Anticommutation bounds for the Kitaev–Ising model on a 15-site fragment of the honeycomb lattice

With Pauli matrices X, Y, Z on 15 sites, H is the sum of
−ZᵢZⱼ + 4XᵢXⱼ on i–j = 1–3, 5–6, 7–10, 8–9, 11–13
−ZᵢZⱼ + 4YᵢYⱼ on i–j = 1–2, 4–6, 5–7, 8–11, 10–12, 14–15
3ZᵢZⱼ on i–j = 2–4, 3–5, 6–8, 10–11, 12–14, 13–15
Bound its lowest eigenvalue E₀.

Bounds, including those on the stars' eigenvalues, are rounded outwards (lower ones down, upper ones up). Percentages come from the printed bounds.

The 28 terms alone give E₀ ≥ −11×1 − 11×4 − 6×3 = −73. If strings P anticommute in pairs, (Σ cP)² = Σ c². Split H into such groups, and add up their minima:
  4X₁X₃ + 4Y₁Y₂ ≥ −√32
  4X₅X₆ + 4Y₅Y₇ + 3Z₃Z₅ ≥ −√41
  4X₇X₁₀ + 4Y₁₀Y₁₂ + 3Z₁₀Z₁₁ ≥ −√41
  4X₈X₉ + 4Y₈Y₁₁ + 3Z₆Z₈ ≥ −√41
  4X₁₁X₁₃ + 3Z₁₃Z₁₅ ≥ −5
  4Y₄Y₆ + 3Z₂Z₄ ≥ −5
  4Y₁₄Y₁₅ + 3Z₁₂Z₁₄ ≥ −5
  the 11 terms left, one by one, ≥ −11
So E₀ ≥ −11×1 − √32 − 3×√41 − 3×5 ≥ −50.867.

Halving some terms between two groups does better:
  −Z₁Z₃ + 2Y₁Y₂ ≥ −√5
  2X₁X₃ − Z₁Z₂ ≥ −√5
  2X₁X₃ + 2Y₁Y₂ ≥ −√8
  −Z₅Z₆ + 2Y₄Y₆ ≥ −√5
  4X₅X₆ + 4Y₅Y₇ + 3Z₃Z₅ ≥ −√41
  4X₇X₁₀ + 4Y₁₀Y₁₂ + 3Z₁₀Z₁₁ ≥ −√41
  4X₈X₉ + 4Y₈Y₁₁ + 3Z₆Z₈ ≥ −√41
  2X₁₁X₁₃ − Z₈Z₁₁ ≥ −√5
  2X₁₁X₁₃ + 3Z₁₃Z₁₅ ≥ −√13
  2Y₄Y₆ + 3Z₂Z₄ ≥ −√13
  4Y₁₄Y₁₅ + 3Z₁₂Z₁₄ ≥ −5
  the 7 terms left, one by one, ≥ −7
So E₀ ≥ −4×√5 − √8 − 3×√41 − 7×1 − 2×√13 − 5 ≥ −50.194.

Or split H into stars, each with half of each of one site's bonds. Their lowest eigenvalues are at least −3.373 for {1,7}, −3.001 for {2,3,4,12,13,14,15}, −3.965 for {5,6,8,10,11} and −2.5 for {9}, so E₀ ≥ −50.078.

From above, take a stabilizer state with Z₈Z₉ = Z₁₁Z₁₃ = Z₁Z₂ = Z₄Z₆ = Z₅Z₇ = Z₁₀Z₁₂ = Z₁₄Z₁₅ = +1 and X₈X₉ = X₁₁X₁₃ = Y₁Y₂ = Y₄Y₆ = Y₅Y₇ = Y₁₀Y₁₂ = Y₁₄Y₁₅ = −1. The other 14 terms average 0, as each anticommutes with one of these (Z₁Z₃ with Y₁Y₂, X₁X₃ with Z₁Z₂, Z₅Z₆ with Y₄Y₆, X₅X₆ with Z₄Z₆, Z₇Z₁₀ with Y₅Y₇, X₇X₁₀ with Z₅Z₇, Z₈Z₁₁ with X₈X₉, Y₈Y₁₁ with Z₈Z₉, …). So E₀ ≤ −7×4 − 7×1 = −35.

A Lanczos vector on 32,768 states certifies E₀ ≤ −43.04158. Relative to that upper bound, the groups are 17% off, the stars 16% and the stabilizer state 19%. A moment bound minimizes ⟨H⟩ requiring only ⟨O†O⟩ ≥ 0, for O in the span of 1 and:
  the 45 single Paulis (155 moments after symmetry): E₀ ≥ −71.811, 67% off
  the 28 terms, knowing only which anticommute (Lovász): E₀ ≥ −48.323, 12% off
  the terms, with their true products (368 moments): E₀ ≥ −48.323, 12% off
  + all strings on a site or bond (1135 moments, 0.5 s): E₀ ≥ −44.773, 4.0% off
  + products of touching terms (2470 moments, 3 s): E₀ ≥ −43.617, 1.3% off

Uncertified means of each type of term:
term | Lovász | last relaxation | a ground state
ZZ on 1–3, 5–6, 7–10, … | 0.782 | 0.668 | 0.651
XX | −0.658 | −0.662 | −0.658
ZZ on 1–2, 4–6, 5–7, … | 0.810 | 0.645 | 0.693
YY | −0.657 | −0.637 | −0.659
ZZ on 2–4, 3–5, 6–8, … | −0.590 | −0.438 | −0.369